A four-state model of the spin population of Ga in GaH₃⁻, bounded by hand

GaH₃⁻ has three equal bonds from Ga, spaced evenly about the z axis at the polar angle ∠HGaz, one of them in the yz plane. It has Ga–H = 1.63 Å and ∠HGaz = 72°. Take the Coulomb Hamiltonian Ĥ of 7 electrons (28 more are frozen) in 7 orbitals: 7a₁² 5e⁴ 8a₁¹ of Hartree–Fock (ROHF) in aug-cc-pVDZ, and the 3 virtual combinations closest to the STO-3G space. A is the spin population of Ga, n↑ − n↓ on that atom for the largest S_z. Atomic orbitals are the valence STO-3G functions, projected on the active orbitals and Löwdin-orthogonalized.

Keep only the ROHF determinant Φ and the normalized parts 5e² → 6e² of ĤΦ, 5e → 6e of AΦ and 7a₁ 5e → 9a₁ 6e of ĤΦ. In that order, rounding defines a finite model. With rows separated by semicolons, the energy above Φ's, in 0.01 Eh, is
H = [0, 10, −1, 9; 10, 122, 0, −13; −1, 0, 52, 0; 9, −13, 0, 141],
and A = 0.9319 + 0.01B, with
B = [0, 0, 55, 0; 0, 0, −45, 0; 55, −45, −58, −18; 0, 0, −18, 0].
Enclose ⟨B⟩ in the lowest eigenvector ψ of H, whose eigenvalue is E₀. Bounds are rounded outwards.

The bounds on s² and 2sΔ, and the second proof's energy U, are rounded up before they are used. Widths and the percentage come from the printed numbers.

Without its first row and column, H has Gershgorin discs that start at 122 − 13 = 109, 52 and 141 − 13 = 128. By interlacing, its second eigenvalue is at least β = 52. The discs of B give −176 ≤ B ≤ 60. A trial vector with mean energy U and variance σ² is within an angle of ψ whose sine s obeys s² ≤ σ²/(σ² + (β − U)²). If B has mean b and variance Δ² in it, splitting ψ along and across it gives b − 2sΔ − s²(b + 176) ≤ ⟨B⟩ ≤ b + 2sΔ + s²(60 − b).

Φ itself has U = b = 0, σ² = 10² + 1² + 9² = 182 and Δ² = 55² = 3025. So s² ≤ 182/(182 + 52²) ≈ 0.0631, 2sΔ ≤ 27.7, and ⟨B⟩ lies in [−39, 32].

First-order perturbation theory gives (1, −10/122, 1/52, −9/141), and 20 times that rounds to v = (20, −2, 0, −1). Then v·v = 405, Hv = (−29, −31, −20, 65) and Bv = (0, 0, 1208, 0), so U = −583/405 ≈ −1.4395, σ² = 6427/405 − U² ≈ 13.797, b = 0/405 ≈ 0.000 and Δ² = 1459264/405 − b² ≈ 3603. So s² ≤ 13.797/(13.797 + 53.44²) ≈ 0.00481, 2sΔ ≤ 8.33, and ⟨B⟩ lies in [−10, 9].

Correcting each entry but the first by its residual over H_ii − U gives (20, −2 + 33.9/123.4, 20/53.4, −1 − 63.6/142.4), and 5 times that rounds to v = (100, −9, 2, −7). Then v·v = 10134, Hv = (−155, −7, 4, 30) and Bv = (110, −90, 5915, −36), so U = −15639/10134 ≈ −1.5432208, σ² = 24990/10134 − U² ≈ 0.084426, b = 23892/10134 ≈ 2.358 and Δ² = 35008721/10134 − b² ≈ 3449. So s² ≤ 0.084426/(0.084426 + 53.543²) ≈ 2.95×10⁻⁵, 2sΔ ≤ 0.638, and ⟨B⟩ lies in [1.7, 3.0].

A second proof needs no gap. If H + λB − L is positive, its mean in ψ gives λ⟨B⟩ ≥ L − E₀ ≥ L − U, with U = −1.54322 from the last v. Each L is just under the lowest eigenvalue of H + λB, found numerically, at the best of 12 round λ of each sign. For λ = 0.005 and L = −1.53449 that matrix is [1.53449, 10, −0.725, 9; 10, 123.53449, −0.225, −13; −0.725, −0.225, 53.24449, −0.09; 9, −13, −0.09, 142.53449]. Eliminating from the last row up, exactly but shown rounded, leaves [0.966206, 10.820854, −0.719317; 10.820854, 122.348812, −0.233209; −0.719317, −0.233209, 53.244433], then [0.956489, 10.817703; 10.817703, 122.347791], and finally 0.956489 − 10.817703²/122.347791 ≈ 1×10⁻⁵. All pivots are positive, so ⟨B⟩ ≥ (−1.53449 + 1.54322)/0.005 = 1.746.

For λ = −0.005 and L = −1.55648 that matrix is [1.55648, 10, −1.275, 9; 10, 123.55648, 0.225, −13; −1.275, 0.225, 53.84648, 0.09; 9, −13, 0.09, 142.55648]. Eliminating from the last row up, exactly but shown rounded, leaves [0.988284, 10.820727, −1.280682; 10.820727, 122.370985, 0.233207; −1.280682, 0.233207, 53.846423], then [0.957824, 10.826274; 10.826274, 122.369975], and finally 0.957824 − 10.826274²/122.369975 ≈ 6×10⁻⁶. All pivots are positive, so ⟨B⟩ ≤ (−1.55648 + 1.54322)/(−0.005) = 2.652.

The second proof's interval is 1.4 times narrower than the first proof's best. Together they put ⟨B⟩ in [1.746, 2.652], and this model's ⟨A⟩ in [0.94936, 0.95842]. Diagonalization (uncertified) gives E₀ = −1.54386, a second eigenvalue of 52.0 against β = 52, and ⟨B⟩ = 2.202, of whose size the width is 41%. With all ²A′ states of these orbitals, ⟨A⟩ would be 0.959; the bounds cover neither the truncation nor the rounding.